Ising model on the bcc lattice, with J₁, J₃ and h

The infinite bcc lattice consists of the integer points (x, y, z) with all three coordinates even or all odd, with metric R² = x² + y² + z². Each site has a spin σ = ±1, and H = Σ J σᵢσⱼ − Σ h σᵢ, counting each pair once, with couplings labelled by symmetry class.

class | R² | example | pairs per site
1 | 3 | (0,0,0) to (1,1,1) | 4
3 | 8 | (0,0,0) to (2,2,0) | 6

Bound the ground-state energy per site, E₀, for (J₁, J₃, h) = (1, 1, 1), (1, 1, 12), (−5, 2, 1), (−3, 2, 4), (5, 2, 2), (8, 9, 3), (3, 1, 12) and (−3, 1, 1).

With spatial averages M = ⟨σ⟩ and C = ⟨σᵢσⱼ⟩, the energy per site is E = 4J₁C₁ + 6J₃C₃ − hM. An inequality that holds in every state of a small cluster can be averaged over all the cluster's symmetry images. That makes it a linear constraint on these moments in any configuration, periodic or not. Below, a, b, c, … are the values on a cluster's sites, in order, and brackets give the classes of their pairs. Each step adds a constraint that the last optimum violates, and minimizes E again. The steps were picked from a wider search, with the final certificate known.

For (1, 1, 1), E = −M + 4C₁ + 6C₃. Term by term, E ≥ −11 at the moments (M, C₁, C₃) = (1, −1, −1).
On the pair a (0,0,0), b (2,2,0) [in class 3], L₁ = ⟨(1−a)(1−b)⟩ = 1 − 2M + C₃ ≥ 0. It was −2 at the last optimum; now linear programming gives E ≥ −10 at (0, −1, −1).
On the triangle a (0,0,0), b (2,2,0), c (1,1,1) [ac, bc in class 1; ab in 3], ⟨(a+b+c)²⟩ = 3 + 4C₁ + 2C₃ ≥ 1, as the sum is odd, so L₂ = 1 + 2C₁ + C₃ ≥ 0. It was −2; now E ≥ −6 at (0, 0, −1).
On (2,0,0), (0,2,0), (0,0,2) [all pairs in class 3], (a+b+c)² ≥ 1 gives L₃ = 1 + 3C₃ ≥ 0. It was −2; now E ≥ −11/3 at (1/3, −1/3, −1/3).
On the regular tetrahedron a (0,0,0), b (2,2,0), c (2,0,2), d (0,2,2) [all pairs in class 3], ⟨(a+b+c+d−1)²⟩ = 5 − 8M + 12C₃ ≥ 1, so L₄ = 1 − 2M + 3C₃ ≥ 0. It was −2/3; now E ≥ −10/3 at (0, −1/3, −1/3).
On the centred tetrahedron a (0,0,0), b (2,2,0), c (1,1,1), d (2,0,2), e (0,2,2) [ac, bc, cd, ce in 1; ab, ad, ae, bd, be, de in 3], ⟨(a+b+c+d+e)²⟩ = 5 + 8C₁ + 12C₃ ≥ 1, so L₅ = 1 + 2C₁ + 3C₃ ≥ 0. It was −2/3; now E ≥ −5/2 at (1/2, −1/2, 0).
On the tetrahedron a (2,0,0), b (0,2,0), c (1,1,1), d (0,0,2) [ac, bc, cd in 1; ab, ad, bd in 3], ⟨(a+b+c+d−1)²⟩ = 5 − 8M + 6C₁ + 6C₃ ≥ 1, so L₆ = 2 − 4M + 3C₁ + 3C₃ ≥ 0. It was −3/2; now E ≥ −11/5 at (1/5, −1/5, −1/5).
The certificate is E + 11/5 = (1/10)L₄ + (17/10)L₅ + (1/5)L₆, in which no term is negative. From above, a search of periodic cells suggests σ = −1 only where 2x + z ≡ 0, 1 mod 5 (5-site cell). Per cell 12 of 20 and 18 of 30 pairs are antiparallel, which matches the optimum, so E₀ = −11/5.
Relative to the ordering energy (a uniformly random configuration’s energy minus this one’s), 11/5, the gap went 400%, 355%, 173%, 67%, 52%, 14%, 0, and dropping one constraint reopens it to 2.3% (L₄), 52% (L₅) or 14% (L₆). For general couplings the multipliers are (16J₃ + h − 16J₁)/10 on L₄, (8J₁ + 12J₃ − 3h)/10 on L₅ and (4J₁ − 4J₃ + h)/5 on L₆. Varying h alone, the proof holds for 0 ≤ h ≤ 20/3.

For (1, 1, 12), E = −12M + 4C₁ + 6C₃. With L₁ to L₆, E ≥ −22/3 at (1, −1/3, 1).
On (0,0,0), (1,1,1) [in class 1], L₇ = ⟨(1−a)(1−b)⟩ = 1 − 2M + C₁ ≥ 0. It was −4/3; now E ≥ −6 at (1/2, 0, 0).
On the sites of L₅, ⟨(a+b+c+d+e−2)²⟩ = 9 − 20M + 8C₁ + 12C₃ ≥ 1, so L₈ = 2 − 5M + 2C₁ + 3C₃ ≥ 0. It was −1/2; now E ≥ −26/5 at (3/5, 1/5, 1/5).
The certificate is E + 26/5 = (6/5)L₁ + (4/5)L₇ + (8/5)L₈. Take σ = −1 only where 2x + z ≡ 0 mod 5 (5-site cell). Per cell 8 of 20 and 12 of 30 pairs are antiparallel, which matches the optimum, so E₀ = −26/5.
Relative to the ordering energy, 26/5, the gap went 41%, 15%, 0, and dropping one constraint reopens it to 15% (L₁), 15% (L₇) or 15% (L₈). The simpler choice of σ = −1 only where z ≡ 0 mod 3 (3-site cell, C11b order) has moments (1/3, −1/3, 1/9), so the certificate's nonzero term is L₁ = 4/9, and it lies (6/5)·(4/9) = 8/15 above the lower bound.

For (−5, 2, 1), E = −M − 20C₁ + 12C₃. With L₁ to L₈, E ≥ −24 at (0, 1, −1/3).
On the sites of L₂, (a+b−c)² ≥ 1 gives L₉ = 1 − 2C₁ + C₃ ≥ 0. It was −4/3; now E ≥ −32/3 at (0, 1/3, −1/3).
On the sites of L₅, ⟨(a+b−2c+d+e−1)²⟩ = 9 − 4M − 16C₁ + 12C₃ ≥ 1, so L₁₀ = 2 − M − 4C₁ + 3C₃ ≥ 0. It was −1/3; now E ≥ −31/3 at (−1/3, 1/3, −1/3).
On the sites of L₅, ⟨(a+b−c+d+e)²⟩ = 5 − 8C₁ + 12C₃ ≥ 1, so L₁₁ = 1 − 2C₁ + 3C₃ ≥ 0. It was −2/3; now E ≥ −10 at (0, 1/2, 0).
The certificate is E + 10 = (15/2)L₉ + L₁₀ + (1/2)L₁₁. Take σ = −1 only where x − z ≡ 0, 2 mod 8 (4-site cell). Per cell 4 of 16 and 12 of 24 pairs are antiparallel, which matches the optimum, so E₀ = −10.
Relative to the ordering energy, 10, the gap went 140%, 6.7%, 3.3%, 0, and dropping one constraint reopens it to 50% (L₉), 5.0% (L₁₀) or 3.3% (L₁₁). As C₁ = 1/2 − (3/4)L₉ + (1/4)L₁₁, any configuration within ε of E₀ has 1/2 − (1/10)ε ≤ C₁ ≤ 1/2 + (1/2)ε.

For (−3, 2, 4), E = −4M − 12C₁ + 12C₃. With L₁ to L₁₁, E ≥ −20/3 at (1/3, 1/3, −1/9).
The certificate is E + 20/3 = (2/3)L₄ + (8/3)L₁₀ + (2/3)L₁₁. Take σ = −1 only where x − z ≡ 0 mod 3 (3-site cell). Per cell 4 of 12 and 10 of 18 pairs are antiparallel, which matches the optimum, so E₀ = −20/3.
Relative to the ordering energy, 20/3, dropping one constraint reopens the gap to 2.9% (L₄), 20% (L₁₀) or 5.0% (L₁₁). For general couplings the multipliers are (2J₁ + 2J₃ + h)/3 on L₄, (h − 4J₁ − 4J₃)/3 on L₁₀ and (2J₁ + 8J₃ − 2h)/3 on L₁₁. Varying h alone, the proof holds for 2 ≤ h ≤ 5. Below 2 the structure is beaten by σ = −1 only where x − z ≡ 0, 2 mod 8 (4-site cell), with moments (0, 1/2, 0).

For (5, 2, 2), E = −2M + 20C₁ + 12C₃. With L₁ to L₁₁, E ≥ −41/4 at (1/8, −1/2, 0).
On the sites of L₅, ⟨(a+b+2c+d+e−1)²⟩ = 9 − 12M + 16C₁ + 12C₃ ≥ 1, so L₁₂ = 2 − 3M + 4C₁ + 3C₃ ≥ 0. It was −3/8; now E ≥ −10 at (0, −1/2, 0).
The certificate is E + 10 = 8L₂ + (2/3)L₅ + (2/3)L₁₂. Take σ = −1 only where 3x − z ≡ 0, 2 mod 8 (4-site cell). Per cell 12 of 16 and 12 of 24 pairs are antiparallel, which matches the optimum, so E₀ = −10.
Relative to the ordering energy, 10, the gap went 2.5%, 0, and dropping one constraint reopens it to 53% (L₂), 4.4% (L₅) or 2.5% (L₁₂). As M = (1/2)L₂ + (1/6)L₅ − (1/3)L₁₂, any configuration within ε of E₀ has −(1/2)ε ≤ M ≤ (1/4)ε.

For (8, 9, 3), E = −3M + 32C₁ + 54C₃. With L₁ to L₁₂, E ≥ −18 at (0, 0, −1/3).
The certificate is E + 18 = (3/2)L₄ + (65/4)L₅ + (1/4)L₁₁. Take σ = −1 only where x − z ≡ 0 mod 4 (2-site cell). Per cell 4 of 8 and 8 of 12 pairs are antiparallel, which matches the optimum, so E₀ = −18.
Relative to the ordering energy, 18, dropping one constraint reopens the gap to 3.3% (L₄) or 57% (L₅). Dropping just L₁₁ costs nothing. For general couplings the multipliers are h/2 on L₄, (4J₁ + 4J₃ − h)/4 on L₅ and (4J₃ − 4J₁ − h)/4 on L₁₁. Varying J₃ alone, the proof holds for J₃ ≥ 35/4. Below 35/4 the structure is beaten by σ = −1 only where 2x + z ≡ 0, 1 mod 5 (5-site cell), with moments (1/5, −1/5, −1/5).

For (3, 1, 12), E = −12M + 12C₁ + 6C₃. With L₁ to L₁₂, E ≥ −54/7 at (1/7, −5/7, 3/7).
On a (1,1,−1), b (0,0,0), c (2,0,0), d (0,2,0), e (1,1,1), add these lines, whose means follow the arrows:
  −2(a + c + d + e) → −8M
  2(ac + ad + ce + de) → 8C₁
  3cd → 3C₃
  2ae − (bc + bd) → 0, in a further class 2, with R² = 4
Over 2⁵ states the least sum is −5, so L₁₃ = 5 − 8M + 8C₁ + 3C₃ ≥ 0. It was −4/7; now E ≥ −22/3 at (1/3, −1/3, 1/9).
The certificate is E + 22/3 = (4/3)L₇ + (4/3)L₁₂ + (2/3)L₁₃. Take σ = −1 only where z ≡ 0 mod 3 (3-site cell, C11b order). Per cell 8 of 12 and 8 of 18 pairs are antiparallel, which matches the optimum, so E₀ = −22/3.
Relative to the ordering energy, 22/3, the gap went 5.2%, 0, and dropping one constraint reopens it to 2.3% (L₁₂) or 5.2% (L₁₃). Dropping just L₇ costs nothing. The simpler choice of σ = −1 only where x ≡ 0 mod 2 (2-site cell, B2 order) has moments (0, −1, 1), so the certificate's nonzero term is L₁₂ = 1, and it lies (4/3)·1 = 4/3 above the lower bound.

For (−3, 1, 1), E = −M − 12C₁ + 6C₃. With L₁ to L₁₃, E ≥ −7 at (1, 1, 1).
The certificate is E + 7 = 3L₉ + L₁₀ + 2(1 − C₁). Take σ = +1 everywhere. Per cell 0 of 4 and 0 of 6 pairs are antiparallel, which matches the optimum, so E₀ = −7.
Relative to the ordering energy, 7, dropping one constraint reopens the gap to 29% (L₉). Dropping just L₁₀ costs nothing. For general couplings the multipliers are 6J₃ − 3h on L₉, h on L₁₀ and 2h − 4J₁ − 12J₃ on (1 − C₁). Varying h alone, the proof holds for 0 ≤ h ≤ 2.

The searches whose results were kept took 0.9 s.